Rydberg blockade on a 29-site patch of the kagome lattice, at detuning Δ = 0.5

29 atoms sit on a triangular grid of spacing 1 (dots are empty):
   1   2   3   4   5   .
 6   .   7   .   8   .
   .   9  10  11  12  13
 .  14   .  15   .  16
   .  17  18  19  20  21
22   .  23   .  24   .
  25  26  27  28  29   .
A radius of 1.9 blockades 81 pairs. No such pair may be doubly excited. In units of half the Rabi frequency, H = −Σ σˣᵢ − Δk on the allowed configurations, where k counts excited atoms and Δ = 0.5. Bound the lowest energy E₀.

Bounds, including those on Hψ/ψ, ⟨k⟩ and the cliques' levels, are rounded outwards (lower ones down, upper ones up). Widths come from the printed bounds.

Keeping the blockade only inside the cliques {1,2,6}, {3,4,7}, {5,8,12}, {9,10,14}, {11,15,19}, {13,16,21}, {17,18,23}, {20,24,29}, {22,25,26}, {27,28} enlarges the space, which can only lower the energy. Each clique is then a superatom whose drive grows as √size, with lowest level −(0.5 + √(0.25 + 4×3))/2 = −2 and −(0.5 + √(0.25 + 4×2))/2 > −1.687, so E₀ ≥ −9×2 − 1.687 = −19.687.

Off-diagonal elements are ≤ 0, so E₀ ≥ min Hψ/ψ for any ψ > 0 (Barta). The N(k) configurations with k excitations leave at most F(k) atoms free to be excited. Take ψ = 0.68ᵏ. Then Hψ/ψ (last column) is lowest for an excited set that leaves the most free:
k | N | such a set | its free atoms | F | −k/0.68 − 0.5k − 0.68F ≥
0 | 1 | {} | {1…29} | 29 | −19.72
1 | 29 | {1} | {3,4,5,8…29} | 25 | −18.98
2 | 325 | {5,13} | {1,2,3,6,7,9,10,11,14,15,17,18,19,20,22…29} | 22 | −18.91
3 | 1829 | {1,3,5} | {9,11,13…29} | 19 | −18.84
4 | 5637 | {1,3,5,13} | {9,11,14,15,17,18,19,20,22…29} | 16 | −18.77
5 | 9797 | {1,3,5,11,13} | {9,14,17,18,20,22…29} | 13 | −18.7
6 | 9609 | {1,3,5,9,11,13} | {18,20,22…29} | 10 | −18.63
7 | 5215 | {1,3,5,9,11,13,20} | {18,22,23,25,26,27,28} | 7 | −18.56
8 | 1524 | {1,3,5,9,11,13,18,20} | {22,25,26,28} | 4 | −18.49
9 | 208 | {1,3,5,9,11,13,18,20,28} | {22,25,26} | 3 | −19.78
10 | 6 | {1,3,5,9,11,13,18,20,22,28} | {} | 0 | −19.71
So this ψ gives E₀ ≥ −19.78. From above, ψ = 0.6ᵏ weights the rows by N×0.36ᵏ ≈ 1, 10.4, 42.1, 85.3, 94.7, 59.2, 20.9, 4.09, 0.430, 0.0211, 0.000219. The unrounded weights give ⟨k⟩ ≥ 3.718, so E₀ ≤ −(0.5 + 2/0.6)⟨k⟩ ≤ −14.25.

Now let ψ be any function of k. Barta gives E₀ ≥ −18.69 if every ratio r(k) = ψ(k+1)/ψ(k) has F(k)r(k) ≤ 18.69 − 0.5k − k/r(k−1). Rounding each down:
  r(0) = 18.69/29 → 0.6444
  r(1) = (18.69 − 0.5 − 1/0.6444)/25 → 0.6655
  r(2) = (18.69 − 1 − 2/0.6655)/22 → 0.6674
  r(3) = (18.69 − 1.5 − 3/0.6674)/19 → 0.6681
  r(4) = (18.69 − 2 − 4/0.6681)/16 → 0.6689
  r(5) = (18.69 − 2.5 − 5/0.6689)/13 → 0.6703
  r(6) = (18.69 − 3 − 6/0.6703)/10 → 0.6738
  r(7) = (18.69 − 3.5 − 7/0.6738)/7 → 0.6858
  r(8) = (18.69 − 4 − 8/0.6858)/4 → 0.7561
  r(9) = (18.69 − 4.5 − 9/0.7561)/3 → 0.7622
and finally 18.69 − 5 − 10/0.7622 ≈ 0.57 ≥ 0. This is a tridiagonal eigenproblem with squared off-diagonals (k+1)F(k) = 29, 50, 66, 76, 80, 78, 70, 56, 36, 30. Rayleigh's upper bound replaces F(k) by its mean (k+1)N(k+1)/N(k), giving 29, 2²×325/29 ≈ 44.8, 3²×1829/325 ≈ 50.6, 4²×5637/1829 ≈ 49.3, 5²×9797/5637 ≈ 43.4, 6²×9609/9797 ≈ 35.3, 7²×5215/9609 ≈ 26.6, 8²×1524/5215 ≈ 18.7, 9²×208/1524 ≈ 11.1, 10²×6/208 ≈ 2.88.

Barta's and Rayleigh's bounds, each optimized separately, with parameters counted after symmetry and widths relative to the 9.9741 that driving provably gains below −5:
  ψ(k), from the two tridiagonal eigenvalues (10 parameters): [−18.6877, −14.3205], 44%
  a factor per excited atom (16 parameters, 0.2 s): [−19.3744, −14.8178], 46%
  × a function of k (25 parameters, 0.6 s): [−17.7391, −14.8347], 29%
  × a factor per free atom (41 parameters, 2 s): [−15.7835, −14.9477], 8.4%
  × pair factors at distance 2 in the blockade graph (110 parameters, 24 s): [−15.3199, −14.9644], 3.6%
  eigenvector (all 34,180 configurations, 0.2 s): [−14.9742, −14.9741]

Eigenvectors also give E₀ ≥ −13.9053 at Δ = 0.25 and −16.1745 at 0.75. By concavity in Δ, the ground state's ⟨k⟩ lies between 4(14.9741 − 13.9053) = 4.2752 and 4(16.1745 − 14.9741) = 4.8016.